Choosing N-representability conditions beyond P, Q and G: 10 electrons in 8 orbitals of the molecule N=CSS with its C–S3 bond stretched to 3.45 Å

The molecule CH₃NS₂ (SMILES N=CSS, with its heavy atoms numbered from the left), with its C–S3 bond stretched from 1.79 to 3.45 Å. Bond lengths in Å: N–C 1.24; S3–S4 2.05. We keep 10 electrons in 8 localized RHF/6-31G orbitals, and freeze the other 38. Filled in the mean field: 1 = σ(S3–S4), 2 = sp(N), 3 = π(N–C), 4 = p(S4), 5 = σ(C–S3). Empty: 6 = σ*(N–C–S3), 7 = π*(N–C), 8 = σ*(S3–S4).

H = Σ h_pq E_pq + ½ Σ (pq|rs)(E_pq E_rs − δ_qr E_ps), where E_pq = a_p†a_q + b_p†b_q, and a and b annihilate up and down electrons. Our bounds are for this finite model, defined by these rounded integrals, with h_pq = h_qp, (pq|rs) = (qp|rs) = (rs|pq) and all others zero. Repulsion integrals under 8 were replaced by their mean field. All energies are in millihartree.
h11 = −2948, h22 = −3147, h33 = −2930, h44 = −2418, h55 = −2434, h66 = −2521, h77 = −2587, h88 = −2248, h12 = −4, h14 = −5, h15 = −33, h16 = 15, h18 = 51, h24 = 24, h25 = 98, h26 = −112, h35 = 1, h37 = −192, h45 = 36, h46 = −63, h56 = −111, h68 = 7
(11|11) = 512, (11|22) = 117, (11|33) = 124, (11|44) = 366, (11|55) = 287, (11|66) = 204, (11|77) = 129, (11|88) = 430, (22|22) = 679, (22|33) = 492, (22|44) = 118, (22|55) = 187, (22|66) = 352, (22|77) = 462, (22|88) = 115, (33|33) = 517, (33|44) = 126, (33|55) = 213, (33|66) = 364, (33|77) = 506, (33|88) = 122, (44|44) = 441, (44|55) = 201, (44|66) = 175, (44|77) = 130, (44|88) = 328, (55|55) = 348, (55|66) = 300, (55|77) = 237, (55|88) = 286, (66|66) = 402, (66|77) = 401, (66|88) = 203, (77|77) = 539, (77|88) = 128, (88|88) = 403
(14|14) = 25, (15|15) = 13, (18|18) = 109, (23|23) = 48, (25|25) = 14, (26|26) = 81, (27|27) = 42, (36|36) = 11, (37|37) = 157, (45|45) = 8, (46|46) = 23, (48|48) = 15, (56|56) = 111, (58|58) = 11, (67|67) = 18
(11|15) = 9, (11|18) = −13, (11|25) = 20, (11|26) = −28, (11|37) = −10, (11|45) = −31, (11|46) = −31, (11|56) = −81, (22|24) = 11, (22|26) = 150, (22|37) = 141, (22|45) = 21, (22|46) = 41, (22|56) = 88, (33|16) = −8, (33|25) = −29, (33|26) = 52, (33|37) = 58, (33|45) = 27, (33|46) = 46, (33|56) = 107, (44|18) = −86, (44|26) = −18, (44|37) = −8, (44|45) = −17, (44|46) = −58, (44|56) = −30, (55|18) = 64, (55|24) = −9, (55|26) = −43, (55|37) = −37, (55|46) = 23, (55|56) = −34, (66|18) = 28, (66|24) = −11, (66|25) = −29, (66|26) = −15, (66|37) = −37, (66|45) = 21, (66|46) = 47, (66|56) = 81, (77|16) = −9, (77|18) = 9, (77|24) = −8, (77|25) = −38, (77|26) = 25, (77|45) = 32, (77|46) = 54, (77|56) = 126, (88|18) = 10, (88|25) = 20, (88|26) = −28, (88|37) = −11, (88|45) = −25, (88|46) = −26, (88|56) = −82
(14|15) = −9, (14|48) = −16, (15|58) = 11, (15|68) = −8, (18|25) = 8, (18|26) = −8, (18|46) = 26, (18|56) = −32, (23|27) = 39, (23|67) = 15, (24|26) = 11, (24|37) = 12, (25|26) = 15, (25|37) = 20, (25|45) = −9, (25|46) = −8, (25|56) = −35, (26|37) = 78, (27|36) = 13, (37|46) = −11, (37|56) = −27, (45|46) = 8, (45|56) = 26, (46|56) = 24, (57|67) = 9, (58|68) = −8

How cheaply can we bound the energy E of the lowest singlet to within 3? The variational 2-RDM (two-electron reduced density matrix) lower bound, or bootstrap, is a semidefinite program. Its unknowns are the one- and two-body moments (expectation values), and it minimizes ⟨H⟩ under conditions that the true state meets. The moments that it finds, the minimizer, need not be those of any state. They can be taken real, and averaged over spin rotations. We start with the sum rules ⟨N⟩ = 10, ⟨E_pq N⟩ = 10⟨E_pq⟩ and ⟨S²⟩ = 0, and with ⟨O†O⟩ ≥ 0 for every O that removes two electrons (the P condition), adds two (Q) or moves one (G). At each step we try further conditions, going on to larger ones, up to a limit, if none gains much. We shortlist them by their results, and from that list keep the cheapest that meets the target, or else the cheapest that gains at least two thirds as much as the best.

For orbital 1, say, α1 = a1†a1, β1 = b1†b1, α1′ = 1 − α1, n1 = E11, m1 = 2 − n1, S1 is its spin, and z1, s1 and d1 project on zero, single and double occupation. A configuration lists the number of electrons in each orbital. The upper bound comes from a truncated configuration-interaction (CI) trial state, here multireference CISD (up to two electrons moved from 22222000, 22220200 or 22022020), at −16646.64. Its main configurations, with their weights rounded down, are 22222000 86.9%, 22220200 4.4%, 22022020 2.9%, 22211200 1.0%, 21122110 0.97%, 22221100 0.93%. We build several such states with the help of full CI, which is affordable here, and pick one with a small error. Full CI also guides the search, by showing how much is left to gain. Numbers are computed in floating point unless they are called proved. Proved bounds are rounded outwards. Unproved energies and gains can be off by 1 in their last digit, as we round them so that they add up. Working uses the printed numbers, an expectation value given without working uses the unrounded moments, and a 0 may be a small number rounded.

Step 1. P, Q and G give −16658.23, which leaves a gap of 11.59. We show a few of the moments, rounded, in units of 10⁻⁴. We mostly pick ones that differ a lot from the trial state's, or that a test below depends on.
moment | meaning | trial state | minimizer
z3 | π(N–C) empty | 328 | 358
m3m5 | holes in π(N–C) times holes in σ(C–S3) | 101 | 412
m3n7 | holes in π(N–C) times electrons in π*(N–C) | 1428 | 1580
m5n8 | holes in σ(C–S3) times electrons in σ*(S3–S4) | 61 | 636
n6n8 | electrons in σ*(N–C–S3) times electrons in σ*(S3–S4) | 82 | 673
S3·S6 | spin correlation of π(N–C) and σ*(N–C–S3) | 18 | 68
E62² | a pair from sp(N) to σ*(N–C–S3) | −871 | −1448
Against the trial state, the minimizer changes the terms of H that move no electrons by +17.1. Among the others, it saves most on moving a pair from sp(N) to σ*(N–C–S3) (−4.7), then two electrons from sp(N) and π(N–C) to σ*(N–C–S3) and π*(N–C) (−4.0), then a pair from σ(C–S3) to σ*(N–C–S3) (−3.3).
With K = n6 + n7 + n8 electrons excited, ⟨K(K − 1)⟩/⟨K⟩ would be 1 for double excitations alone. It is 1.07 in the trial state and 1.53 in the minimizer, whose excitations come in larger bunches.

To find the numbered tests, we scan thousands of simple inequalities at the minimizer, and pick a few that it breaks, favouring short ones with a large estimated gain.

(1) W = S3·S7 − S3·S6 vanishes unless π(N–C) has an unpaired electron. If only orbital 7 has one too, W ≥ −¾, and if only 6 has, W ≥ −¼. If both have, W is 0 in the quartet and ±½√3 in the doublets. So, rounding down, W ≥ −⅞ s3.
⟨⅞ s3 + S3·S7 − S3·S6⟩ = ⅞(143) + (−103) − 68 ≈ −46, which is impossible. The trial state gives 6.2.

Erdahl's T2 condition is ⟨O†O + OO†⟩ ≥ 0 for any sum O of products of a creator followed by two annihilators. The three-body terms cancel.
(2) This tests the spins and occupations of π(N–C), σ(C–S3) and π*(N–C) with the T2 operators u = b5†a3b7 and v = b5†b3a7, writing (u,v) for ⟨u†v + vu†⟩.
(u,u) = ⟨α3β5′β7 + α3′β5β7′⟩ = ⟨½ m3 − ¼ m3m5 − ¼ m3n7 + ¼ m5n7 + ⅓ S3·S5 − ⅓ S3·S7 − ⅓ S5·S7⟩ = ½(859) − ¼(412) − ¼(1580) + ¼(108) + ⅓(3) − ⅓(−103) − ⅓(−14) = −1.5, which is already impossible
(v,v) = ⟨β3β5′α7 + β3′β5α7′⟩ = ⟨½ m3 − ¼ m3m5 − ¼ m3n7 + ¼ m5n7 − ⅓ S3·S5 − ⅓ S3·S7 + ⅓ S5·S7⟩ = ½(859) − ¼(412) − ¼(1580) + ¼(108) − ⅓(3) − ⅓(−103) + ⅓(−14) ≈ −12.8, which is already impossible
(u,v) = ⟨−a3†b7†b3a7⟩ = ⟨⅔ S3·S7⟩ = ⅔(−103) ≈ −69
For O = u + v, (O,O) = −1.5 + (−12.8) + 2(−69) ≈ −152, which is impossible. The trial state gives 9.5.

(3) An odd number of electrons in σ(S3–S4), σ*(N–C–S3) and σ*(S3–S4) leaves a net spin. With Y = m1 + n6 − n8 − 1 and T = S1 + S6 + S8, Y + 2Tz is odd, so its square is at least 1, and averaging over rotations gives 3Y² + 4T² ≥ 3.
⟨Y²⟩ = ⟨1 − m1 − n6 + 3 n8 + 2 z1 + 2 d6 + 2 d8 + 2 m1n6 − 2 m1n8 − 2 n6n8⟩ = 10000 − 272 − 1840 + 3(442) + 2(95) + 2(783) + 2(163) + 2(82) − 2(463) − 2(673) = 9188
⟨T²⟩ = ⟨¾ s1 + ¾ s6 + ¾ s8 + 2 S1·S6 + 2 S1·S8 + 2 S6·S8⟩ = ¾(81) + ¾(274) + ¾(115) + 2(1) + 2(−57) + 2(−33) = 174.5
⟨3Y² + 4T² − 3⟩ = 3(9188) + 4(174.5) − 30000 = −1738, which is impossible. The trial state gives 129.

T1 is like T2, but for products of three annihilators. Braces limit O to some orbitals. Three sets in braces give the orbitals for each of O's three factors. We can ask that a few orbitals have a positive reduced density matrix, with only the electron numbers and spins that the other orbitals can complete. Its higher moments are new unknowns, shared with any other condition on those orbitals. Three-positivity is ⟨O†O⟩ ≥ 0 for every O with terms of degree one and three, with the three-body moments as new unknowns.
A condition's cost is its number of Lagrange multipliers: one for an equation or inequality, and r(r + 1)/2 for each spin block with r rows, which makes 6304 for P, Q and G. Its least eigenvalue is that of its matrix at the current minimizer, in the moments' units, with a row for each distinct product of operators. Its gain is the rise in the bound when we add it and solve again. A density matrix has a row for each allowed state. Higher moments are chosen to make the least eigenvalue as large as possible, even where kept conditions share them.
To search for good orbitals for a type of condition, we estimate the gains of many choices, solve with up to three of the most promising, and list the best. Other candidates may just take the orbitals of a numbered test. In all we solve with 15 conditions, and list 11.
condition | cost | least eigenvalue | gain
(3) alone | 1 | – | 0.96
(1) alone | 1 | – | 0.10
(2) alone | 1 | – | 0.79
density matrix of {1,6,8} | 105 | −5.3 | 1.48
(1) for every choice of orbitals | 336 | – | 0.17
density matrices of {1,6,8}, {2,3,7}, {3,5,6} and {3,5,7} | 420 | −5.7 | 2.21
T2 on {3,5,7} | 423 | −89 | 0.89
T1 on {2,3,5,6,7} | 875 | −120 | 2.48
density matrix of {1,5,6,8} | 902 | −3.1 | 3.33
three-positivity on {1,6,8} | 1094 | −41 | 1.46
T1 on {1,7}{5,6,8}{2,3,4,8} | 1334 | −110 | 2.33
We keep T1 on {2,3,5,6,7}, and the gap falls to 9.11.

Step 2.
moment | meaning | trial state | minimizer
m4n8 | holes in p(S4) times electrons in σ*(S3–S4) | 40 | 167
m5n8 | holes in σ(C–S3) times electrons in σ*(S3–S4) | 61 | 419
n6n8 | electrons in σ*(N–C–S3) times electrons in σ*(S3–S4) | 82 | 436
E65 | an electron from σ(C–S3) to σ*(N–C–S3) | 982 | 816
E86² | a pair from σ*(N–C–S3) to σ*(S3–S4) | 73 | 230
⟨K(K − 1)⟩/⟨K⟩ is 1.53, against 1.07 in the trial state.

(4) An odd number of electrons in σ(S3–S4), p(S4), σ(C–S3) and σ*(S3–S4) leaves a net spin. With Y = m1 + m4 + m5 − n8 − 1 and T = S1 − S4 − S5 + S8, Y + 2Tz is odd, so 3Y² + 4T² ≥ 3.
⟨Y²⟩ = ⟨1 − m1 − m4 − m5 + 3 n8 + 2 z1 + 2 z4 + 2 z5 + 2 d8 + 2 m1m4 + 2 m1m5 − 2 m1n8 + 2 m4m5 − 2 m4n8 − 2 m5n8⟩ = 9441
⟨T²⟩ = ⟨¾ s1 + ¾ s4 + ¾ s5 + ¾ s8 − 2 S1·S4 − 2 S1·S5 + 2 S1·S8 + 2 S4·S5 − 2 S4·S8 − 2 S5·S8⟩ = 199
⟨3Y² + 4T² − 3⟩ = 3(9441) + 4(199) − 30000 = −881, which is impossible. The trial state gives 33.

(5) This tests the amplitude for moving a pair from σ*(N–C–S3) to σ*(S3–S4) with the T2 operators u = b6†a1a8, v = b5†a1a8 and w = b8†a1a6.
(u,u) = ⟨α1β6′α8 + α1′β6α8′⟩ = ⟨½ n8 + ¼ m1n6 − ¼ m1n8 − ¼ n6n8 + ⅓ S1·S6 + ⅓ S1·S8 + ⅓ S6·S8⟩ = −31, which is already impossible
(v,v) = ⟨α1β5′α8 + α1′β5α8′⟩ = ⟨½ m1 − ¼ m1m5 − ¼ m1n8 + ¼ m5n8 + ⅓ S1·S5 + ⅓ S1·S8 + ⅓ S5·S8⟩ = 84
(w,w) = ⟨α1α6β8′ + α1′α6′β8⟩ = ⟨½ n6 − ¼ m1n6 + ¼ m1n8 − ¼ n6n8 + ⅓ S1·S6 + ⅓ S1·S8 + ⅓ S6·S8⟩ = 868
(u,v) = ⟨b6†b5α1′ − b6†b5α8⟩ = ⟨⅓ E65m1 − ⅓ E65n8 − ⅙ E61E15 − ⅙ E85E68⟩ = −27
(u,w) = ⟨−a8†b8†b6a6⟩ = ⟨−½ E86²⟩ = −115
(v,w) = ⟨−a8†b8†b5a6⟩ = ⟨−½ E85E86⟩ = −17
For O = 8u + 2v + w, (O,O) = 64(−31) + 4(84) + 868 + 32(−27) + 16(−115) + 4(−17) = −3552, which is impossible. The trial state gives 610.

Doublet or quartet limits O to that spin.
We solve with 13 conditions, and list 8.
condition | cost | least eigenvalue | gain
(4) alone | 1 | – | 0.29
(5) with any coefficients | 6 | −51 | 0.66
T1 on {2,3,4,5,6} | 875 | −76 | 1.39
density matrix of {1,4,5,8} | 902 | −1.2 | 0.90
density matrix of {1,5,6,8} | 902 | −1.6 | 1.95
three-positivity on {1,6,8} | 1094 | −25 | 0.58
quartet T2 on {1,4,5,6,8} | 1275 | −66 | 1.55
T1 on {1,2,5}{5,6,8}{2,4,6,8} | 1396 | −70 | 1.92
We keep T1 on {2,3,4,5,6}, and the gap falls to 7.72.

Step 3.
moment | meaning | trial state | minimizer
n6 | electrons in σ*(N–C–S3) | 1568 | 1816
m2n6 | holes in sp(N) times electrons in σ*(N–C–S3) | 242 | 506
m5n8 | holes in σ(C–S3) times electrons in σ*(S3–S4) | 61 | 293
n6n8 | electrons in σ*(N–C–S3) times electrons in σ*(S3–S4) | 82 | 312
E62² | a pair from sp(N) to σ*(N–C–S3) | −871 | −1293
⟨K(K − 1)⟩/⟨K⟩ is 1.40, against 1.07 in the trial state.

(6) This tests the amplitude for moving a pair from σ*(N–C–S3) to σ*(S3–S4) with the T2 operators u = a6†a1a8 and v = b8†a1b6.
(u,u) = ⟨α1α6′α8 + α1′α6α8′⟩ = ⟨½ n8 + ¼ m1n6 − ¼ m1n8 − ¼ n6n8 − ⅓ S1·S6 + ⅓ S1·S8 − ⅓ S6·S8⟩ = ½(317) + ¼(109) − ¼(424) − ¼(312) − ⅓(4) + ⅓(−60) − ⅓(−3) ≈ −18.6, which is already impossible
(v,v) = ⟨α1β6β8′ + α1′β6′β8⟩ = ⟨½ n6 − ¼ m1n6 + ¼ m1n8 − ¼ n6n8 − ⅓ S1·S6 + ⅓ S1·S8 − ⅓ S6·S8⟩ = ½(1816) − ¼(109) + ¼(424) − ¼(312) − ⅓(4) + ⅓(−60) − ⅓(−3) ≈ 888
(u,v) = ⟨a8†b8†b6a6⟩ = ⟨½ E86²⟩ = ½(207) = 103.5
For O = 11u − v, (O,O) = 121(−18.6) + 888 − 22(103.5) ≈ −3640, which is impossible. The trial state gives 763.

(7) An odd number of electrons in sp(N), π(N–C), σ*(N–C–S3) and π*(N–C) leaves a net spin. With Y = m2 + m3 − n6 − n7 + 1 and T = S2 + S3 + S6 + S7, Y + 2Tz is odd, so 3Y² + 4T² ≥ 3.
⟨Y²⟩ = ⟨1 + 3 m2 + 3 m3 − n6 − n7 + 2 z2 + 2 z3 + 2 d6 + 2 d7 + 2 m2m3 − 2 m2n6 − 2 m2n7 − 2 m3n6 − 2 m3n7 + 2 n6n7⟩ = 9507
⟨T²⟩ = ⟨¾ s2 + ¾ s3 + ¾ s6 + ¾ s7 + 2 S2·S3 + 2 S2·S6 + 2 S2·S7 + 2 S3·S6 + 2 S3·S7 + 2 S6·S7⟩ = 209
⟨3Y² + 4T² − 3⟩ = 3(9507) + 4(209) − 30000 = −643, which is impossible. The trial state gives 1.

We solve with 13 conditions, and list 10.
condition | cost | least eigenvalue | gain
(7) alone | 1 | – | 0.43
T2 on {6,8}†{1}{6,8} | 46 | −33 | 0.30
density matrix of {1,6,8} | 105 | −2.8 | 0.43
density matrices of {1,2,8}, {1,5,8}, {1,6,8} and {3,5,7} | 420 | −2.8 | 0.62
T1 on {1,5}{6,8}{1,2,4,8} | 484 | −45 | 0.76
T1 on {1,4,5,6,8} | 875 | −46 | 0.80
density matrix of {1,4,6,8} | 902 | −1.0 | 0.86
density matrix of {1,5,6,8} | 902 | −1.1 | 1.05
density matrix of {2,3,6,7} | 902 | −0.89 | 1.66
quartet T2 on {2,5,6}†{1,3,6,7,8}{2,3,6,7,8} | 1035 | −23 | 0.50
We keep the density matrix of {2,3,6,7}, and the gap falls to 6.06.

Step 4.
moment | meaning | trial state | minimizer
n6 | electrons in σ*(N–C–S3) | 1568 | 1798
m5n8 | holes in σ(C–S3) times electrons in σ*(S3–S4) | 61 | 259
n6n8 | electrons in σ*(N–C–S3) times electrons in σ*(S3–S4) | 82 | 264
E65 | an electron from σ(C–S3) to σ*(N–C–S3) | 982 | 935
E86² | a pair from σ*(N–C–S3) to σ*(S3–S4) | 73 | 225
Against the trial state, the minimizer changes the terms of H that move no electrons by +16.4. Among the others, it saves most on moving an electron from σ(C–S3) to σ*(N–C–S3) (−3.5), then two electrons from sp(N) and π(N–C) to σ*(N–C–S3) and π*(N–C) (−3.3), then an electron from π(N–C) to π*(N–C) (−2.4).
⟨K(K − 1)⟩/⟨K⟩ is 1.28, against 1.07 in the trial state.

(8) This tests the amplitude for moving a pair from σ*(N–C–S3) to σ*(S3–S4) with the T2 operators u = b6†a1a8, v = b6†a1a6 and w = b8†a1a6.
(u,u) = ⟨α1β6′α8 + α1′β6α8′⟩ = ⟨½ n8 + ¼ m1n6 − ¼ m1n8 − ¼ n6n8 + ⅓ S1·S6 + ⅓ S1·S8 + ⅓ S6·S8⟩ = −5, which is already impossible
(v,v) = ⟨α1α6β6′ + α1′α6′β6⟩ = ⟨½ n6 − d6 + ⅔ S1·S6⟩ = 204
(w,w) = ⟨α1α6β8′ + α1′α6′β8⟩ = ⟨½ n6 − ¼ m1n6 + ¼ m1n8 − ¼ n6n8 + ⅓ S1·S6 + ⅓ S1·S8 + ⅓ S6·S8⟩ = 880
(u,v) = ⟨a8†a6 − a8†a6α1′ − a8†a6β6⟩ = ⟨½ E86 − ½ n6E86 − ⅙ E86m1 − ⅙ E81E16⟩ = −35
(u,w) = ⟨−a8†b8†b6a6⟩ = ⟨−½ E86²⟩ = −113
(v,w) = ⟨b8†b6α1′ − b8†b6α6⟩ = ⟨−½ n6E86 + ⅓ E86m1 − ⅙ E81E16⟩ = 5
For O = 8u + v + w, (O,O) = 64(−5) + 204 + 880 + 16(−35) + 16(−113) + 2(5) = −1594, which is impossible. The trial state gives 705.

T2′ extends T2 by letting each of its two squares add its own single annihilators, on any of the same orbitals, to O.
We solve with 18 conditions, and list 12.
condition | cost | least eigenvalue | gain
(8) with any coefficients | 6 | −25 | 0.12
T2 on {6,8}†{1}{6,8} | 46 | −25 | 0.12
T1 on {8}{1,8}{1,2,4,5,6} | 115 | −42 | 0.45
T1 on {1,5,6,8} | 220 | −37 | 0.24
T1 on {8}{1,5,6}{1,2,4,8} | 246 | −42 | 0.46
density matrices of {1,5,8}, {1,6,8}, {4,5,8} and {5,6,8} | 420 | −2.2 | 0.39
density matrix of {1,5,6,8} | 902 | −1.1 | 0.78
three-positivity on {1,6,8} | 1094 | −15 | 0.20
quartet T2 on {1,2,5,6,8}†{1,5,6,8}{4,5,6,8} | 1275 | −42 | 0.52
density matrices of {1,5,6,8} and {2,4,5,6} | 1804 | −1.1 | 1.52
T1 on {1,2,4,5,6,8} | 2695 | −50 | 0.79
T2′ on {1,4,5,6,8}†{1,6,8}{5,6,8} | 3705 | −50 | 0.61
We keep the density matrices of {1,5,6,8} and {2,4,5,6}, and the gap falls to 4.54.

Step 5.
moment | meaning | trial state | minimizer
n6 | electrons in σ*(N–C–S3) | 1568 | 1737
m3n8 | holes in π(N–C) times electrons in σ*(S3–S4) | 14 | 113
n7n8 | electrons in π*(N–C) times electrons in σ*(S3–S4) | 14 | 161
E65 | an electron from σ(C–S3) to σ*(N–C–S3) | 982 | 967
E62E73 | electrons from sp(N) to σ*(N–C–S3) and from π(N–C) to π*(N–C) | −1807 | −1976
⟨K(K − 1)⟩/⟨K⟩ is 1.24, against 1.07 in the trial state.

We solve with 15 conditions, and list 10.
condition | cost | least eigenvalue | gain
density matrices of {1,2,3}, {1,3,8}, {1,7,8} and {3,5,6} | 420 | −1.2 | 0.00
density matrix of {3,5,6,7} | 902 | −0.42 | 0.12
three-positivity on {1,7,8} | 1094 | −7.1 | 0.00
T1 on {2,3,4,5,6,7} | 2695 | −11 | 0.17
T2′ on {1,2,5,8} | 2928 | −6.9 | 0.02
T1 on {1,2,3,4,5,6,8} | 6958 | −10 | 0.12
quartet T2 on {2,4,5,6,7,8}†{1,3,5,6,7,8}{2,3,5,6,7,8} | 8001 | −20 | 0.24
T2 on {2,3,4,5,6,7}†{3,6,7}{2,3,5,6,7} | 9486 | −29 | 0.45
T2′ on {2,4,5,6,8}†{2,3,6,7}{3,4,5,7} | 14080 | −26 | 0.20
all of T1 | 15792 | −25 | 0.36
We keep T2 on {2,3,4,5,6,7}†{3,6,7}{2,3,5,6,7}, and the gap falls to 4.09.

Step 6.
moment | meaning | trial state | minimizer
n6 | electrons in σ*(N–C–S3) | 1568 | 1720
m1m2 | holes in σ(S3–S4) times holes in sp(N) | 2 | 49
m1n8 | holes in σ(S3–S4) times electrons in σ*(S3–S4) | 350 | 400
n7n8 | electrons in π*(N–C) times electrons in σ*(S3–S4) | 14 | 116
E62E73 | electrons from sp(N) to σ*(N–C–S3) and from π(N–C) to π*(N–C) | −1807 | −1960

(9) This tests the amplitude for moving an electron from sp(N) to σ(C–S3) with the T2 operators u = a2†a1a8, v = a5†a1a8 and w = b1†a1b5.
(u,u) = ⟨α1α2′α8 + α1′α2α8′⟩ = ⟨½ m1 − ¼ m1m2 − ¼ m1n8 + ¼ m2n8 − ⅓ S1·S2 + ⅓ S1·S8 − ⅓ S2·S8⟩ = ½(244) − ¼(49) − ¼(400) + ¼(60) − ⅓(5) + ⅓(−61) − ⅓(−3) = 3.75
(v,v) = ⟨α1α5′α8 + α1′α5α8′⟩ = ⟨½ m1 − ¼ m1m5 − ¼ m1n8 + ¼ m5n8 − ⅓ S1·S5 + ⅓ S1·S8 − ⅓ S5·S8⟩ = ½(244) − ¼(84) − ¼(400) + ¼(144) − ⅓(−7) + ⅓(−61) − ⅓(6) = 17
(w,w) = ⟨α1β1′β5 + α1′β1β5′⟩ = ⟨½ m1 − z1 − ⅔ S1·S5⟩ = ½(244) − 78 − ⅔(−7) ≈ 49
(u,v) = ⟨a5†a2α1′ − a5†a2α8⟩ = ⟨⅙ E52m1 − ⅙ E52n8 + ⅙ E51E12 + ⅙ E82E58⟩ = ⅙(9) − ⅙(−38) + ⅙(23) + ⅙(10) ≈ 13.3
(u,w) = ⟨a8†b1†b5a2⟩ = ⟨⅙ E12E85 + ⅓ E82E15⟩ = ⅙(5) + ⅓(6) ≈ 2.8
(v,w) = ⟨a8†b1†b5a5⟩ = ⟨½ E15E85⟩ = ½(−8) = −4
For O = 8u − 5v − w, (O,O) = 64(3.75) + 25(17) + 49 − 80(13.3) − 16(2.8) + 10(−4) ≈ −435, which is impossible. The trial state gives 159.

We solve with 5 conditions, and list 4.
condition | cost | least eigenvalue | gain
T2 on {1,2,5}†{1}{5,8} | 99 | −7.4 | 0.02
density matrices of {1,2,3}, {1,2,4}, {1,2,5} and {1,7,8} | 420 | −0.12 | 0.00
three-positivity on {1,2,5,8} | 5732 | −5.5 | 0.06
all of T1 | 15792 | −20 | 0.28
We keep all of T1, and the gap falls to 3.81.

In one more step we solve with 5 conditions, but the one that we would keep narrows the gap by only 3%. We stop without it.

These six additions cost 29734, and fall short of the target. Leaving out each addition in turn would lose 0.00, 0.00, 0.98, 0.61, 0.37 and 0.28. For comparison, P, Q and G would leave 6.02 with all of T1 at a cost of 15792, or 2.35 with all of T2′ at a cost of 164856.

For the conditions that we kept, the Lagrange multipliers write H as a constant plus terms with nonnegative expectation values (a sum-of-squares certificate, too long to print). Rounding them and the trial state, checking in exact arithmetic and rounding the result outwards proves −16650.45 ≤ E ≤ −16646.64.
Evaluating the certificate in the trial state shows where the remaining gap is, rounded so as to add up: 0.54 in Q, 1.29 in G, 0.88 in the density matrix of {2,3,6,7}, 0.38 in the density matrices of {1,5,6,8} and {2,4,5,6}, 0.37 in T2 on {2,3,4,5,6,7}†{3,6,7}{2,3,5,6,7} and 0.35 in all of T1. The other conditions have under 0.01 each. Full CI gives −16648.51, so 1.87 of the gap is the trial state's own error.